Temple and Schur bounds for Cr₅ as a 5-site fragment of the face-centred cubic lattice

All 5 sites are Cr³⁺ (s = 3/2). H = Σ J Sᵢ·Sⱼ over 5 bonds (model values, cm⁻¹):
J = 8 on 4–5
J = 6 on 1–3, 1–4, 2–4, 3–4
Bound E(S), the lowest energy of total spin S, and find the ground state's spin.

Bounds are rounded outwards (lower ones down, upper ones up), and the squared elements w and the terms of Schur's sum are rounded up. Errors and differences come from the printed numbers.

With S(…) summing spins, H is H₀ = 6 S₁·S₃ + 6 S(1,2,3,5)·S₄ plus V = 2 S₄·S₅. If S(1,3), S(1,3,5) and S(1,2,3,5) have spins a, b and c, H₀ has Kambe's levels ε = 3 a(a+1) − 3 c(c+1) + 3 S(S+1) − 33.75. Also 2 S₄·S₅ ≥ −2×(3/2)×(3/2 + 1) = −7.5.

By Weyl, a sector's nth level is at least its nth ε − 7.5; ρ is this bound for n = 2. Its first Kambe state has ⟨H⟩ = η ≥ E, where each bond of V adds J × projection factors × the dot product of the groups it joins. V's squared elements w to other states follow from 6j symbols, and only nonzero ones are listed. Temple gives E ≥ η − Σw/(ρ − η) if η < ρ. The Schur complement gives E ≥ L if L < ρ and Σ w/(ε − 7.5 − L) ≤ η − L.

S = 5/2, 36 multiplets: (a, b, c) = (1, 5/2, 4) at ε = −61.5, (2, 5/2, 4) at −49.5, (2, 7/2, 4) at −49.5, (0, 3/2, 3) at −43.5, …
  η = −61.5 + 2×(3/8)×(−15/2) = −67.125, and ρ = −57.
  To (1, 3/2, 3) at −37.5: w = 2²×81/112 < 2.893
  To (1, 5/2, 3) at −37.5: w = 2²×729/1792 < 1.628
  Temple: E ≥ −67.125 − 4.521/10.125 ≥ −67.572.
  Schur: L = −67.328 works, as 2.893/22.328 + 1.628/22.328 ≤ 0.1296 + 0.073 = 0.2026 ≤ 0.203.

S = 3/2, 34 multiplets: (a, b, c) = (0, 3/2, 3) at ε = −58.5, (1, 3/2, 3) at −52.5, (1, 5/2, 3) at −52.5, (0, 3/2, 2) at −40.5, …
  η = −58.5 + 2×(1/2)×(−6) = −64.5, and ρ = −60.
  To (0, 3/2, 2) at −40.5: w = 2²×63/80 = 3.15
  Temple: E ≥ −64.5 − 3.15/4.5 ≥ −65.200.
  Schur: L = −64.689 works, as 3.15/16.689 ≤ 0.1888 ≤ 0.189.

S = 7/2, 30 multiplets: (a, b, c) = (2, 7/2, 5) at ε = −58.5, (1, 5/2, 4) at −40.5, (3, 7/2, 5) at −40.5, (3, 9/2, 5) at −40.5, …
  η = −58.5 + 2×(3/10)×(−9) = −63.9, and ρ = −48.
  To (2, 5/2, 4) at −28.5: w = 2²×11/10 = 4.4
  To (2, 7/2, 4) at −28.5: w = 2²×99/400 = 0.99
  Temple: E ≥ −63.9 − 5.39/15.9 ≥ −64.239.
  Schur: L = −64.092 works, as 4.4/28.092 + 0.99/28.092 ≤ 0.1567 + 0.0353 = 0.192 ≤ 0.192.

Diagonalization certifies −67.289525 ≤ E(5/2) ≤ −67.289524. Errors from that upper end, relative to η − E ≈ −67.125 + 67.289524 = 0.164524, with Schur and Ritz keeping the lowest Kambe states exactly:
  Weyl: ≥ −69 (1040%)
  Temple: ≥ −67.572 (172%)
  1 to 3 states: ≥ −67.328 (23%), ≤ −67.125 (100%)
  6 to 9 states: ≥ −67.28982 (0.18%), ≤ −67.2879 (0.99%)
  16 states: ≥ −67.289526 (<0.01%), ≤ −67.289514 (<0.01%)
Second-order perturbation theory, −67.125 − 2.893/24 − 1.628/24 ≈ −67.313, is too low by 14% of η − E.

For other spins Weyl gives E(1/2) ≥ −57 from (0, 3/2, 2), E(9/2) ≥ −57 from (3, 9/2, 6), E(11/2) ≥ −24 from (3, 9/2, 6), and no less for the rest. So S = 5/2 is lowest, by between −64.689 + 67.289524 = 2.600524 and −64.5 + 67.289525 = 2.789525 cm⁻¹.